Temple's inequality for the three-state quantum Potts model on an open chain of three sites

The bonds ⟨ij⟩ are 1–2, 2–3. Each site has one of three colours. A bond with equal colours has energy J, and each change of one site's colour has amplitude −h. Enclose the lowest eigenvalue E₀ for
  (a) J = −4; h = 3 on site 2 and 2 elsewhere
  (b) J = 4; h = 3

Bounds on energies and overlaps are rounded outwards (lower ones down, upper ones up). Percentages come from the rounded numbers as printed.

(a) No off-diagonal element is positive, so by Perron–Frobenius some ground state is nonnegative and has every symmetry. Up to the site permutation (1 3), and renaming the colours, the amplitudes (with their weights) are ψ₁ on AAA (3), ψ₂ on AAB (12), ψ₃ on ABA (6), ψ₄ on ABC (6). The weight w counts the configurations that share an amplitude. H is symmetric for the squared norm Σ wψ², and ⟨H⟩ = Σ wψ(Hψ)/Σ wψ². On the amplitudes, H acts as
  (Hψ)₁ = −8ψ₁ − 8ψ₂ − 6ψ₃
  (Hψ)₂ = −2ψ₁ − 9ψ₂ − 2ψ₃ − 5ψ₄
  (Hψ)₃ = −3ψ₁ − 4ψ₂ − 3ψ₃ − 4ψ₄
  (Hψ)₄ = −10ψ₂ − 4ψ₃

Delete row and column 2. What is left maps (4, 2, 1) to (−44, −22, −8), so none of its levels is below the smallest entry-by-entry ratio of the second vector to the first (Barta). By interlacing, the second level of these equations is at least β = −11. Then ⟨(H − E₀)(H − β)⟩ ≥ 0 gives E₀ ≥ ⟨H⟩ − σ²/(β − ⟨H⟩), for a state of variance σ² with ⟨H⟩ < β (Temple), while E₀ ≤ ⟨H⟩.

ψ = (4, 3, 2, 2) has Hψ = (−68, −49, −38, −38), and
  ⟨ψ|ψ⟩ = 48 + 108 + 24 + 24 = 204
  ⟨ψ|Hψ⟩ = −816 − 1764 − 456 − 456 = −3492
  ⟨Hψ|Hψ⟩ = 13872 + 28812 + 8664 + 8664 = 60012
So ⟨H⟩ = −3492/204 = −291/17 ≤ −17.1176 and σ² = 60012/204 − (3492/204)² ≈ 1.1626. In terms of the three sums, Temple's bound is (β⟨ψ|Hψ⟩ − ⟨Hψ|Hψ⟩)/(β⟨ψ|ψ⟩ − ⟨ψ|Hψ⟩), so E₀ ≥ [−11·(−3492) − 60012]/[−11·204 + 3492] = −225/13 ≥ −17.3077.

ψ = (12, 9, 7, 7) has Hψ = (−210, −154, −121, −118), and
  ⟨ψ|ψ⟩ = 432 + 972 + 294 + 294 = 1992
  ⟨ψ|Hψ⟩ = −7560 − 16632 − 5082 − 4956 = −34230
  ⟨Hψ|Hψ⟩ = 132300 + 284592 + 87846 + 83544 = 588282
So ⟨H⟩ = −34230/1992 = −5705/332 ≤ −17.1837 and σ² = 588282/1992 − (34230/1992)² ≈ 0.0415. Then E₀ ≥ [−11·(−34230) − 588282]/[−11·1992 + 34230] ≥ −17.1905. This state's squared overlap with the ground state is at least (β − ⟨H⟩)/(β − E₀) (Eckart), and so by the lower bound at least 0.998.

Hence −17.1905 ≤ E₀ ≤ −17.1837, a gap of 0.074% of the trial energy's depth below the best unsymmetrized configuration (at −8). Numerically (uncertified) E₀ ≈ −17.18748, so the upper bound has 56% of the slack.

(b) Now
  (Hψ)₁ = 8ψ₁ − 12ψ₂ − 6ψ₃
  (Hψ)₂ = −3ψ₁ − 2ψ₂ − 3ψ₃ − 6ψ₄
  (Hψ)₃ = −3ψ₁ − 6ψ₂ − 3ψ₃ − 6ψ₄
  (Hψ)₄ = −12ψ₂ − 6ψ₃

Delete row and column 2. What is left maps (2, 3, 2) to (−2, −27, −18), so β = −9.

ψ = (3, 3, 4, 4) has Hψ = (−36, −51, −63, −60), and
  ⟨ψ|ψ⟩ = 27 + 108 + 96 + 96 = 327
  ⟨ψ|Hψ⟩ = −324 − 1836 − 1512 − 1440 = −5112
  ⟨Hψ|Hψ⟩ = 3888 + 31212 + 23814 + 21600 = 80514
So ⟨H⟩ = −5112/327 = −1704/109 ≤ −15.6330 and σ² = 80514/327 − (5112/327)² ≈ 1.8286. Then E₀ ≥ [−9·(−5112) − 80514]/[−9·327 + 5112] = −3834/241 ≥ −15.9088.

ψ = (10, 12, 15, 15) has Hψ = (−154, −189, −237, −234), and
  ⟨ψ|ψ⟩ = 300 + 1728 + 1350 + 1350 = 4728
  ⟨ψ|Hψ⟩ = −4620 − 27216 − 21330 − 21060 = −74226
  ⟨Hψ|Hψ⟩ = 71148 + 428652 + 337014 + 328536 = 1165350
So ⟨H⟩ = −74226/4728 ≤ −15.6992 and σ² = 1165350/4728 − (74226/4728)² ≈ 0.0123. Then E₀ ≥ [−9·(−74226) − 1165350]/[−9·4728 + 74226] ≥ −15.7011. This state's squared overlap with the ground state is at least 0.999.

Hence −15.7011 ≤ E₀ ≤ −15.6992, a gap of 0.012% of the trial energy's depth below the best unsymmetrized configuration (at 0). Numerically E₀ ≈ −15.69970, so the lower bound has 74% of the slack.